Ising model on the fcc lattice, with J₁, J₂, J₃, J₄, J₅ and h

The infinite fcc lattice consists of the integer points (x, y, z) with x + y + z even, with metric R² = x² + y² + z². Each site has a spin σ = ±1, and H = Σ J σᵢσⱼ − Σ h σᵢ, counting each pair once, with couplings labelled by symmetry class.

class | R² | example | pairs per site
1 | 2 | (0,0,0) to (1,1,0) | 6
2 | 4 | (0,0,0) to (2,0,0) | 3
3 | 6 | (0,0,0) to (2,1,1) | 12
4 | 8 | (0,0,0) to (2,2,0) | 6
5 | 10 | (0,0,0) to (3,1,0) | 12

Bound the ground-state energy per site, E₀, for (J₁, J₂, J₃, J₄, J₅, h) = (−8, −2, 1, 2, 1, 1), (4, 1, −1, 1, 1, 50) and (8, 1, −1, 1, 2, 86).

With spatial averages M = ⟨σ⟩ and C = ⟨σᵢσⱼ⟩, the energy per site is E = 6J₁C₁ + 3J₂C₂ + 12J₃C₃ + 6J₄C₄ + 12J₅C₅ − hM. An inequality that holds in every state of a small cluster can be averaged over all the cluster's symmetry images. That makes it a linear constraint on these moments in any configuration, periodic or not. Below, a, b, c, … are the values on a cluster's sites, in order, and brackets give the classes of their pairs. Each step adds a constraint that the last optimum violates, and minimizes E again. The steps were picked from a wider search, with the final certificate known.

For (−8, −2, 1, 2, 1, 1), E = −M − 48C₁ − 6C₂ + 12C₃ + 12C₄ + 12C₅. Term by term, E ≥ −91 at the moments (M, C₁, C₂, C₃, C₄, C₅) = (1, 1, 1, −1, −1, −1).
On the pair a (0,0,0), b (3,1,0) [in class 5], L₁ = ⟨(1−a)(1−b)⟩ = 1 − 2M + C₅ ≥ 0. It was −2 at the last optimum; now linear programming gives E ≥ −90 at (0, 1, 1, −1, −1, −1).
On the straight row a (0,0,0), b (1,1,0), c (2,2,0) [ab, bc in class 1; ac in 4], ⟨(a−b+c)²⟩ = 3 − 4C₁ + 2C₄ ≥ 1, as the sum is odd, so L₂ = 1 − 2C₁ + C₄ ≥ 0. It was −2; now E ≥ −66 at (0, 1, 1, −1, 1, −1).
On (0,0,0), (1,1,0), (−1,0,1) [ab, ac in 1; bc in 3], (b+c−a)² ≥ 1 gives L₃ = 1 − 2C₁ + C₃ ≥ 0. It was −2; now E ≥ −42 at (0, 1, 1, 1, 1, −1).
On (−2,0,0), (0,0,0), (1,1,0) [bc in 1; ab in 2; ac in 5], (a−b+c)² ≥ 1 gives L₄ = 1 − C₁ − C₂ + C₅ ≥ 0. It was −2; now E ≥ −36 at (0, 0, 0, −1, −1, −1).
On (0,0,0), (3,1,0), (1,3,0) [bc in 4; ab, ac in 5], (a+b+c)² ≥ 1 gives L₅ = 1 + C₄ + 2C₅ ≥ 0. It was −2; now E ≥ −61/2 at (1/2, 0, 1, −1, −1, 0).
On (0,0,0), (2,2,0) [in class 4], L₆ = ⟨(1−a)(1−b)⟩ = 1 − 2M + C₄ ≥ 0. It was −1; now E ≥ −91/3 at (1/3, 1/3, 1/3, −1/3, −1/3, −1/3).
On the tetrahedron a (1,−1,0), b (0,2,0), c (−1,0,1), d (2,1,1) [ac, ad, bc, bd in 3; ab, cd in 5], ⟨(a+b+c+d−1)²⟩ = 5 − 8M + 8C₃ + 4C₅ ≥ 1, so L₇ = 1 − 2M + 2C₃ + C₅ ≥ 0. It was −2/3; now E ≥ −121/4 at (1/4, 1/2, 0, 0, 0, −1/2).
On a (0,0,0), b (1,1,0), c (3,1,0), d (0,2,0) [ab, bd in 1; ad, bc in 2; ac, cd in 5], ⟨(a−b+c+d−1)²⟩ = 5 − 4M − 4C₁ + 4C₅ ≥ 1, so L₈ = 1 − M − C₁ + C₅ ≥ 0. It was −1/4; now E ≥ −211/7 at (1/7, 3/7, 1/7, −1/7, −1/7, −3/7).
On a (0,1,−1), b (1,−1,0), c (−2,0,0), d (0,0,0), e (0,1,1) [ad, bd, de in 1; ae, cd in 2; ab, ac, be, ce in 3; bc in 5], ⟨(a+b+c−d+e)²⟩ = 5 − 6C₁ + 8C₃ + 2C₅ ≥ 1, so L₉ = 2 − 3C₁ + 4C₃ + C₅ ≥ 0. It was −2/7; now E ≥ −30 at (0, 1/2, 0, 0, 0, −1/2).
The certificate is E + 30 = (39/4)L₂ + 10L₃ + 6L₄ + (9/4)L₅ + L₈ + (1/2)L₉, in which no term is negative. From above, a search of periodic cells suggests σ = −1 only where x + y − z ≡ 0, 2 mod 8 (4-site cell). Per cell 6 of 24, 6 of 12, 24 of 48, 12 of 24 and 36 of 48 pairs are antiparallel, which matches the optimum, so E₀ = −30.
Relative to the ordering energy (a uniformly random configuration’s energy minus this one’s), 30, the gap went 203%, 200%, 120%, 40%, 20%, 1.7%, 1.1%, 0.83%, 0.48%, 0, and dropping one constraint reopens it to 60% (L₂), 17% (L₃), 37% (L₄), 6.0% (L₅), 0.83% (L₈) or 0.48% (L₉). For general couplings the multipliers are (3J₁ − 9J₂ + 12J₃ + 30J₄ − 30J₅ + 3h)/4 on L₂, 6J₂ + 12J₅ − 6J₁ − 12J₃ − 12J₄ − 2h on L₃, −3J₂ on L₄, (9J₂ + 30J₅ − 3J₁ − 12J₃ − 6J₄ − 3h)/4 on L₅, h on L₈ and (3J₁ − 3J₂ + 12J₃ + 6J₄ − 6J₅ + h)/2 on L₉. Varying h alone, the proof holds for 0 ≤ h ≤ 4.

For (4, 1, −1, 1, 1, 50), E = −50M + 24C₁ + 3C₂ − 12C₃ + 6C₄ + 12C₅. With L₁ to L₉, E ≥ −71 at (1, −1, −1, 1, 1, 1).
On (0,0,0), (1,1,0) [in class 1], L₁₀ = ⟨(1−a)(1−b)⟩ = 1 − 2M + C₁ ≥ 0. It was −2; now E ≥ −137/3 at (1/3, −1/3, −1, 1, −1/3, −1/3).
On the tetrahedron a (0,1,−1), b (0,0,0), c (3,1,0), d (1,2,1) [ab in 1; ad, bd, cd in 3; ac, bc in 5], ⟨(a+b+c−d−1)²⟩ = 5 − 4M + 2C₁ − 6C₃ + 4C₅ ≥ 1, so L₁₁ = 2 − 2M + C₁ − 3C₃ + 2C₅ ≥ 0. It was −8/3; now E ≥ −37 at (0, −1, −1, 1/3, −1, 0).
On the regular tetrahedron a (0,0,0), b (2,2,0), c (2,0,2), d (0,2,2) [all pairs in class 4], ⟨(a+b+c+d−1)²⟩ = 5 − 8M + 12C₄ ≥ 1, so L₁₂ = 1 − 2M + 3C₄ ≥ 0. It was −2; now E ≥ −103/3 at (0, −1, −1, 1/9, −1/3, −1/3).
On a (1,0,−1), b (0,0,0), c (2,0,0), d (1,1,0), e (1,3,0), f (1,0,1), add these lines, whose means follow the arrows:
  −3(a + b + c + d + e + f) → −18M
  ab + ac + ad + bd + bf + cd + cf + df → 8C₁
  af + bc + de → 3C₂
  ae + be + ce + ef → 4C₅
Over 2⁶ states the least sum is −7, so L₁₃ = 7 − 18M + 8C₁ + 3C₂ + 4C₅ ≥ 0. It was −16/3; now E ≥ −29 at (0, −1, −1, 1, −1/3, 1).
On the tetrahedron a (0,−1,−1), b (2,0,0), c (1,1,0), d (1,0,1) [bc, bd, cd in 1; ab, ac, ad in 3], ⟨(b+c+d−a−1)²⟩ = 5 − 4M + 6C₁ − 6C₃ ≥ 1, so L₁₄ = 2 − 2M + 3C₁ − 3C₃ ≥ 0. It was −4; now E ≥ −83/3 at (1/3, −1/3, 1, 1/9, −1/9, −1/3).
On the tetrahedron a (0,0,0), b (2,0,0), c (0,2,0), d (0,0,2) [ab, ac, ad in 2; bc, bd, cd in 4], ⟨(b+c+d−a−1)²⟩ = 5 − 4M − 6C₂ + 6C₄ ≥ 1, so L₁₅ = 2 − 2M − 3C₂ + 3C₄ ≥ 0. It was −2; now E ≥ −26 at (1/2, 1/12, 1/3, 5/12, 0, 1/12).
The certificate is E + 26 = (3/2)L₆ + 2L₁₁ + (1/2)L₁₂ + 2L₁₃ + 2L₁₄ + L₁₅. Take σ = −1 only at (0,0,0), (0,3,1), (1,1,2), (1,2,3), with periods (2,0,0), (0,4,0), (0,0,4) (16-site cell). Per cell 44 of 96, 16 of 48, 56 of 192, 48 of 96 and 88 of 192 pairs are antiparallel, which matches the optimum, so E₀ = −26.
Relative to the ordering energy, 26, the gap went 173%, 76%, 42%, 32%, 12%, 6.4%, 0, and dropping one constraint reopens it to 1.3% (L₆), 2.7% (L₁₁), 2.1% (L₁₂), 31% (L₁₃), 12% (L₁₄) or 6.4% (L₁₅). As M = 1/2 − (3/4)L₆ + (1/4)L₁₂, any configuration within ε of E₀ has 1/2 − (1/2)ε ≤ M ≤ 1/2 + (1/2)ε.

For (8, 1, −1, 1, 2, 86), E = −86M + 48C₁ + 3C₂ − 12C₃ + 6C₄ + 24C₅. With L₁ to L₁₅, E ≥ −51 at (1/10, −2/3, 14/15, −1/15, 1/3, −2/3).
On the tetrahedron a (0,0,0), b (3,1,0), c (3,0,1), d (0,1,1) [ad, bc in 1; ab, ac, bd, cd in 5], ⟨(a+b+c+d−1)²⟩ = 5 − 8M + 4C₁ + 8C₅ ≥ 1, so L₁₆ = 1 − 2M + C₁ + 2C₅ ≥ 0. It was −6/5; now E ≥ −45 at (0, −1, 1/3, −1/3, −1/3, 0).
On the regular tetrahedron a (0,0,0), b (1,1,0), c (1,0,1), d (0,1,1) [all pairs in class 1], ⟨(a+b+c+d−1)²⟩ = 5 − 8M + 12C₁ ≥ 1, so L₁₇ = 1 − 2M + 3C₁ ≥ 0. It was −2; now E ≥ −43 at (1/2, 0, 2/3, 1/3, 1/3, 0).
The certificate is E + 43 = 3L₁ + 4L₁₁ + 3L₁₃ + 2L₁₅ + (1/2)L₁₆ + (13/2)L₁₇. Take σ = −1 only where 2x + z ≡ 0 mod 4 (4-site cell, D0₂₂ order). Per cell 12 of 24, 2 of 12, 16 of 48, 8 of 24 and 24 of 48 pairs are antiparallel, which matches the optimum, so E₀ = −43.
Relative to the ordering energy, 43, the gap went 19%, 4.7%, 0, and dropping one constraint reopens it to 16% (L₁₃), 4.7% (L₁₅), 0.66% (L₁₆) or 4.7% (L₁₇). Dropping just L₁ or L₁₁ costs nothing. The simpler choice of σ = −1 only where x − z ≡ 0 mod 3 (3-site cell) has moments (1/3, −1/9, 1/9, 1/3, −1/9, 1/9), so the certificate's nonzero terms are L₁ = 4/9, L₁₁ = 4/9, L₁₃ = 8/9, L₁₅ = 2/3 and L₁₆ = 4/9, and it lies 3·(4/9) + 4·(4/9) + 3·(8/9) + 2·(2/3) + (1/2)·(4/9) = 22/3 above the lower bound.

The searches whose results were kept took 0.2 s, with candidate clusters and inequalities already listed.